Handy–Bessis bounds for the asymmetric double well x⁴ − 3x³ + 2x²

A particle on the whole line has H = p² + V, with V = x⁴ − 3x³ + 2x² and ħ = 2m = 1. V has a local minimum of −0.620 at x ≈ 1.64; a local minimum of 0 at x = 0; a local maximum of 0.202 at x ≈ 0.610. Bound the lowest level, E₀.

Bounds, including derived ones, are rounded outwards (lower ones down, upper ones up). Widths come from the printed numbers.

The lowest state has no node, so μₜ = ∫xᵗψ dx are the moments of a positive measure. For a test function h, (H − E)h = R with
  R = −h″ + (x⁴ − 3x³ + 2x² − E)h.
At E = E₀, ∫Rψ dx = 0. Taking h = xᵗ gives
  μₜ₊₄ − 3μₜ₊₃ + 2μₜ₊₂ − Eμₜ − t(t − 1)μₜ₋₂ = 0
With μ₀ = 1, in terms of E, μ₁, μ₂ and μ₃,
  μ₄ = E − 2μ₂ + 3μ₃
  μ₅ = 3E + Eμ₁ − 6μ₂ + 7μ₃
  μ₆ = 2 + 7E + 3Eμ₁ − 14μ₂ + Eμ₂ + 15μ₃
  μ₇ = 6 + 15E + 6μ₁ + 7Eμ₁ − 30μ₂ + 3Eμ₂ + 31μ₃ + Eμ₃

Their Hankel matrix must be positive. For instance,
  μ₂μ₄ − μ₃² = Eμ₂ − 2μ₂² + 3μ₂μ₃ − μ₃² ≥ 0
  μ₄μ₆ − μ₅² = 2E − 2E² − 3E²μ₁ − 4μ₂ + 8Eμ₂ + E²μ₂ + 6μ₃ − 6Eμ₃ − E²μ₁² + 6Eμ₁μ₂ − 5Eμ₁μ₃ − 8μ₂² − 2Eμ₂² + 12μ₂μ₃ + 3Eμ₂μ₃ − 4μ₃² ≥ 0
Where that fails, some h has R > 0, which the integral above forbids at E₀. At E = −0.2,
  h = x⁴ − 5x³ + 10x + 35
  h″ = 12x² − 30x
  R = x⁸ − 8x⁷ + 17x⁶ + 5.2x⁴ − 86x³ + 58x² + 32x + 7
R is positive, with minimum 1.5 at x ≈ 1.66. As h > 0 too, the local energy E + R/h exceeds E, and E₀ > −0.2 (Barta).
At E = 1.3,
  h = x⁶ − 5x⁵ − 10x⁴ + 60x³ + 60x² − 200x − 180
  h″ = 30x⁴ − 100x³ − 120x² + 360x + 120
  R = x¹⁰ − 8x⁹ + 7x⁸ + 80x⁷ − 141.3x⁶ − 253.5x⁵ + 523x⁴ + 162x³ − 318x² − 100x + 114
R is positive, with minimum 16 at x ≈ 0.667. Here h changes sign at x ≈ −0.888 and 2.51. Kept only where h < 0, so that hR < 0, the test function is a trial state of energy below E, so E₀ < 1.3.
The table has the best bounds found as more moments are used, each with an exactly checked h. Diagonalization guides the search for E. The interval's width is relative to the first excitation energy, E₁ − E₀ ≈ 2.00.

moments up to | matrix size | E₀ | width | seconds
x⁴ | 3 | ≥ −0.62 | — | 0.02
x⁶ | 4 | ≥ −0.62 | — | 0.02
x⁸ | 5 | ≥ 0.03 | — | 0.03
x¹⁰ | 6 | [0.29, 1.08] | 0.40 | 0.03
x¹² | 7 | [0.29, 0.79] | 0.25 | 0.03
x¹⁴ | 8 | [0.580, 0.79] | 0.11 | 0.04
x¹⁶ | 9 | [0.593, 0.643] | 0.025 | 0.04
x²⁰ | 11 | [0.6166, 0.632] | 0.0077 | 0.06
x²⁴ | 13 | [0.62008, 0.6214] | 6.6×10⁻⁴ | 0.09
x²⁸ | 15 | [0.62036, 0.62067] | 1.6×10⁻⁴ | 0.1
x³² | 17 | [0.620556, 0.620585] | 1.5×10⁻⁵ | 0.2
x⁴⁰ | 21 | [0.62057601, 0.62057657] | 2.8×10⁻⁷ | 0.3

Any positive factor may multiply both the measure and the test function, which changes the recursion. With moments up to x¹⁴, and factors scaled to the diagonalized state's size:

factor | E₀ | width
exp(−0.08x²) | [0.571, 0.70] | 0.065
exp(−0.2x²) | [0.56, 0.648] | 0.044
exp(−0.5x²) | [0.609, 0.668] | 0.030

With the factor exp(−0.5x²),
  R = −h″ + 2xh′ + (x⁴ − 3x³ + x² + 1 − E)h
  μₜ₊₄ − 3μₜ₊₃ + μₜ₊₂ + [(2t + 1) − E]μₜ − t(t − 1)μₜ₋₂ = 0
At E = 0.3,
  h = x⁴ + 2x³ + x² + 3.4x + 5.6
  h′ = 4x³ + 6x² + 2x + 3.4
  h″ = 12x² + 12x + 2
  R = x⁸ − x⁷ − 4x⁶ + 2.4x⁵ + 5.1x⁴ − 1.7x² − 2.82x + 1.92
R is positive, with minimum 0.24 at x ≈ 0.665. Also h > 0, so E₀ > 0.3.
At E = 0.8,
  h = x⁶ − 5x⁴ − 6x³ − 3x² − 20x − 24
  h′ = 6x⁵ − 20x³ − 18x² − 6x − 20
  h″ = 30x⁴ − 60x² − 36x − 6
  R = x¹⁰ − 3x⁹ − 4x⁸ + 9x⁷ + 22.2x⁶ − 17x⁵ − 38x⁴ + 14.8x³ + 23.4x² − 8x + 1.2
R is positive, with minimum 0.55 at x ≈ 0.161. Here h changes sign at x ≈ −1.27 and 2.92, so E₀ < 0.8.

moments up to | E₀ with this factor | width | seconds
x⁴ | ≥ −3.03 | — | 0.01
x⁶ | [−0.41, 1.61] | 1.0 | 0.02
x⁸ | [0.36, 1.42] | 0.53 | 0.02
x¹⁰ | [0.37, 0.75] | 0.19 | 0.03
x¹² | [0.51, 0.70] | 0.095 | 0.03
x¹⁴ | [0.609, 0.668] | 0.030 | 0.04
x¹⁶ | [0.610, 0.628] | 0.0090 | 0.04
x²⁰ | [0.62018, 0.6222] | 0.0010 | 0.06
x²⁴ | [0.62042, 0.62064] | 1.1×10⁻⁴ | 0.09
x²⁸ | [0.620565, 0.620585] | 1.0×10⁻⁵ | 0.1
x³² | [0.62057574, 0.6205777] | 9.8×10⁻⁷ | 0.2
x⁴⁰ | [0.62057614, 0.62057616] | 1.0×10⁻⁸ | 0.3

Let E* be the lowest level for V = x⁴ − 1.5x³ + 2x². With test functions exp(−0.5x²) h,
  R = −h″ + 2xh′ + (x⁴ − 1.5x³ + x² + 1 − E)h
  μₜ₊₄ − 1.5μₜ₊₃ + μₜ₊₂ + [(2t + 1) − E]μₜ − t(t − 1)μₜ₋₂ = 0
  μ₄ = −1 + E − μ₂ + 1.5μ₃
  μ₅ = −1.5 + 1.5E − 3μ₁ + Eμ₁ − 1.5μ₂ + 1.25μ₃
  μ₆ = 0.75 + 1.25E − 4.5μ₁ + 1.5Eμ₁ − 6.25μ₂ + Eμ₂ + 0.375μ₃
At E = 1.5,
  h = x⁶ − 3x⁵ + 5x³ − 30x² + 25.3x + 118.3
  h′ = 6x⁵ − 15x⁴ + 15x² − 60x + 25.3
  h″ = 30x⁴ − 60x³ + 30x − 60
  R = x¹⁰ − 4.5x⁹ + 5.5x⁸ + 2x⁷ − 26x⁶ + 46.8x⁵ + 20.35x⁴ − 64.65x³ + 13.3x² + 7.95x + 0.85
R is positive, with minimum 0.18 at x ≈ −0.144. Also h > 0, so E* > 1.5.
At E = 1.7,
  h = x⁶ + 10x⁵ + 20x⁴ − 40x³ + 600x² − 600x − 1940
  h′ = 6x⁵ + 50x⁴ + 80x³ − 120x² + 1200x − 600
  h″ = 30x⁴ + 200x³ + 240x² − 240x + 1200
  R = x¹⁰ + 8.5x⁹ + 6x⁸ − 60x⁷ + 691.3x⁶ − 1447x⁵ − 324x⁴ + 1898x³ − 200x² − 540x + 158
R is positive, with minimum 11 at x ≈ 0.407. Here h changes sign at x ≈ −1.31 and 2.11, so E* < 1.7.
Moments up to x⁴⁰ put E* in [1.55817451, 1.55817452], and E* − E₀ in [0.93759835, 0.93759838].